Ground state of a quantum graph with one independent loop and nine Dirichlet ends

The wires are AB, AC, BD, CE, DE, DF, FG, FH, AO, BO, CO, DO, EO, GO, GO, HO, HO of length 1. On each, the Hamiltonian is −d²/dx². At an end marked O, ψ = 0. At the vertices A to H, ψ is continuous and its outgoing slopes add up to zero. Bound the lowest level λ₁.

Bounds are rounded outwards (lower ones down, upper ones up), and the tabulated energies are rounded up. Gaps come from the printed bounds.

The total length is 17, and every point has two routes to O that share no wire, so rearrangement onto an interval gives λ₁ ≥ π²/289 ≥ 0.0341.

The torsion function w solves −w″ = 1. Its vertex values, named after the vertices, obey Σ(own − neighbour's)/ℓ = Σℓ/2, summed over a vertex's wires, of lengths ℓ:

6A − 2B − 2C = 3
−2A + 6B − 2D = 3
−2A + 6C − 2E = 3
−B + 4D − E − F = 2
−2C − 2D + 6E = 3
−2D + 6F − 2G − 2H = 3
−2F + 6G = 3
−2F + 6H = 3

So (A, B, C, D, E, F, G, H) = (301, 311, 301, 341, 311, 354, 215, 215)/194.

wire | ℓ | w, with x from the first end | maximum | ∫w | ∫w²
AB | 1 | 301/194 + 107x/194 − x²/2 | 1.704 at x = 107/194 | 1.661 | 2.7594
AC | 1 | 301/194 + x/2 − x²/2 | 1.677 at x = 1/2 | 1.635 | 2.6742
BD | 1 | 311/194 + 127x/194 − x²/2 | 1.817 at x = 127/194 | 1.764 | 3.1142
CE | 1 | 301/194 + 107x/194 − x²/2 | 1.704 at x = 107/194 | 1.661 | 2.7594
DE | 1 | 341/194 + 67x/194 − x²/2 | 1.817 at x = 67/194 | 1.764 | 3.1142
DF | 1 | 341/194 + 55x/97 − x²/2 | 1.9185 at x = 55/97 | 1.875 | 3.5158
FG | 1 | 177/97 − 21x/97 − x²/2 | 1.825 at F | 1.550 | 2.4461
FH | 1 | 177/97 − 21x/97 − x²/2 | 1.825 at F | 1.550 | 2.4461
AO | 1 | 301/194 − 102x/97 − x²/2 | 1.552 at A | 0.859 | 0.9401
BO | 1 | 311/194 − 107x/97 − x²/2 | 1.603 at B | 0.885 | 0.9986
CO | 1 | 301/194 − 102x/97 − x²/2 | 1.552 at C | 0.859 | 0.9401
DO | 1 | 341/194 − 122x/97 − x²/2 | 1.758 at D | 0.962 | 1.1847
EO | 1 | 311/194 − 107x/97 − x²/2 | 1.603 at E | 0.885 | 0.9986
GO | 1 | 215/194 − 59x/97 − x²/2 | 1.108 at G | 0.637 | 0.5101
GO | 1 | 215/194 − 59x/97 − x²/2 | 1.108 at G | 0.637 | 0.5101
HO | 1 | 215/194 − 59x/97 − x²/2 | 1.108 at H | 0.637 | 0.5101
HO | 1 | 215/194 − 59x/97 − x²/2 | 1.108 at H | 0.637 | 0.5101

For a positive function, the least value of −w″/w is a lower bound (Barta), so λ₁ ≥ 1/max w ≥ 0.5212. As a trial state, w gives λ₁ ≤ ∫w/∫w² ≈ 20.458/29.932, at most 0.6835.

Grounding one more vertex (ψ = 0 there) gives a lowest level of at most λ₂. The new torsion function peaks at 1.761 for A, 1.608 for B, 1.761 for C, 53/40 for D, 1.608 for E, 25/16 for F, 1.705 for G and 1.705 for H. With D grounded it has A = 6/5, B = 9/10, C = 6/5, E = 9/10, F = 15/14, G = 6/7, H = 6/7 and peaks on AC, so Barta gives λ₂ ≥ 0.754.

The energy of w is 20.458/29.932 ≈ 0.6835, and its variance is 17/29.932 − 0.6835² ≈ 0.1008. Temple's bound is 0.6835 − 0.1008/(0.754 − 0.6835), which leaves nothing. Each further step solves −v″ = w and replaces w by v. The table gives its energy and variance, and Temple's bound both with λ₂ ≥ 0.754 and with λ₂ ≥ 1.09, which an exact count of levels proves.

step | upper | variance | lower, with 0.754 | with 1.09 | smaller gap/upper | time so far
1 | 0.6835 | 0.1008 | no bound | 0.4355 | 36% | <1 ms
2 | 0.66881 | 0.001635 | 0.6496 | 0.6649 | 0.58% | 3 ms
3 | 0.66773 | 0.0002123 | 0.66526 | 0.66722 | 0.076% | 5 ms
4 | 0.6674831 | 5.63×10⁻⁵ | 0.66683 | 0.66734 | 0.021% | 7 ms